Seven quantum particles joined as a network of 8 bonds: bounds from springs

Seven distinguishable particles of mass 1, except that number 5 has mass 10, move in the two-dimensional continuum at zero total momentum. They are bonded along 12, 16, 17, 23, 26, 27, 34, 45, and H = Σpᵢ²/2mᵢ + Σ_bonds v(r), with ħ = 1. Bound the ground-state energy E for v = √r and v = r⁶.

Bounds are rounded outwards (lower ones down, upper ones up), and the constants in their formulas in the safe direction. Percentages come from the printed numbers.

If the kinetic energy is at least Σap², with each p conjugate to its bond, then E is at least the sum of the lowest levels e(a) of ap² + v. The naive split divides each particle's 1/2m equally among its bonds. Any springs kr²/2 on the bonds give a split that wastes nothing: if their ground state has ⟨r²⟩ = D on a bond, then a = kD²/2 and p = Σₗ⟨rₗ·r⟩pₗ/⟨r²⟩ (optimized Hall–Post). In the tables D, a and e are rounded down in turn, and sums count each bond of a row. For k = 1 the normal modes' z = ω² solve (z − 2)(z − 4)(10z⁴ − 91z³ + 238z² − 176z + 16) = 0, and are 0.105, 1.04, 2, 2.86, 4, 5.09, so Σω = ΣD ≈ 8.71.
bonds | naive a | D | a
12 | 1/6 + 1/8 = 7/24 | 0.97177 | 0.47216
16, 17 | 1/6 + 1/4 = 5/12 | 1.10355 | 0.60891
23 | 1/8 + 1/4 = 3/8 | 1.20944 | 0.73137
26, 27 | 1/8 + 1/4 = 3/8 | 1.07532 | 0.57815
34 | 1/4 + 1/4 = 1/2 | 1.24680 | 0.77725
45 | 1/4 + 1/20 = 3/10 | 0.92190 | 0.42494

For v = √r, scaling gives e(a) ≥ 1.51575 a^(1/5). The best springs obey k ∝ 1/D^(3/4), solved by iteration (0.06 s) and rounded.
bond | naive e | e at k = 1 | tuned k | D | a | e
12 | 1.184 | 1.30450 | 0.93 | 1.03484 | 0.49796 | 1.31845
16 (×2) | 1.272 | 1.37258 | 0.84 | 1.19546 | 0.60023 | 1.36864
23 | 1.245 | 1.42381 | 0.75 | 1.38548 | 0.71983 | 1.41929
26 (×2) | 1.245 | 1.35842 | 0.85 | 1.16494 | 0.57676 | 1.35777
34 | 1.319 | 1.44125 | 0.73 | 1.43485 | 0.75146 | 1.43155
45 | 1.191 | 1.27730 | 1 | 0.94198 | 0.44366 | 1.28836
Summing over bonds gives E ≥ 9.973 (naive), 10.90886 (k = 1) and 10.91047 (tuned k). Parabolas α + 0.354 kr²/2 that touch v lie above it, so envelope theory gives Σα + Σω ≤ 7.125 + 7.980 × √0.354, and E ≤ 11.873. A Gaussian with variances sD has ⟨H⟩ ≤ 1.9950/s + 8.9922 s^(1/4), so E ≤ 10.975 at s = 0.909. Write it as exp(−ρ²/4s). Any function of this hyperradius ρ sees at most −0.66500∇² + 4.9085 √ρ in 12 dimensions, the operator that reproduces those terms, so E ≤ 10.961.
Thus 10.91047 ≤ E ≤ 10.961. Relative to the best upper bound, the three splits fall short by 9.0%, 0.48% and 0.46%, and the envelope misses by 8.3%. Tuning the springs closes 3% of the gap left at k = 1.

For v = r⁶, scaling gives e(a) ≥ 2.60938 a^(3/4). The best springs obey k ∝ D², solved by iteration (0.05 s) and rounded.
bond | naive e | e at k = 1 | tuned k | D | a | e
12 | 1.035 | 1.4862 | 0.73 | 1.08377 | 0.42871 | 1.3824
16 (×2) | 1.353 | 1.7986 | 0.88 | 1.19276 | 0.62597 | 1.8363
23 | 1.250 | 2.0636 | 0.96 | 1.24456 | 0.74348 | 2.0892
26 (×2) | 1.250 | 1.7300 | 0.85 | 1.16812 | 0.57991 | 1.7340
34 | 1.551 | 2.1600 | 1 | 1.26811 | 0.80405 | 2.2156
45 | 1.057 | 1.3733 | 0.71 | 1.06597 | 0.40338 | 1.3207
Summing over bonds gives E ≥ 10.099 (naive), 14.1403 (k = 1) and 14.1485 (tuned k). Parabolas α + 3.11 kr²/2 that touch v lie below it, so envelope theory gives Σα + Σω ≥ −4.763 + 8.095 × √3.11, and E ≥ 9.512. A Gaussian with variances sD has ⟨H⟩ ≤ 2.0240/s + 625.59 s³, so E ≤ 14.892 at s = 0.181. Functions of its hyperradius see at most −0.67467∇² + 0.23274 ρ⁶ in 12 dimensions, so E ≤ 14.641.
Thus 14.1485 ≤ E ≤ 14.641. Relative to the best upper bound, the three splits fall short by 31%, 3.4% and 3.4%, and the envelope misses by 35%. Tuning the springs closes 2% of the gap left at k = 1.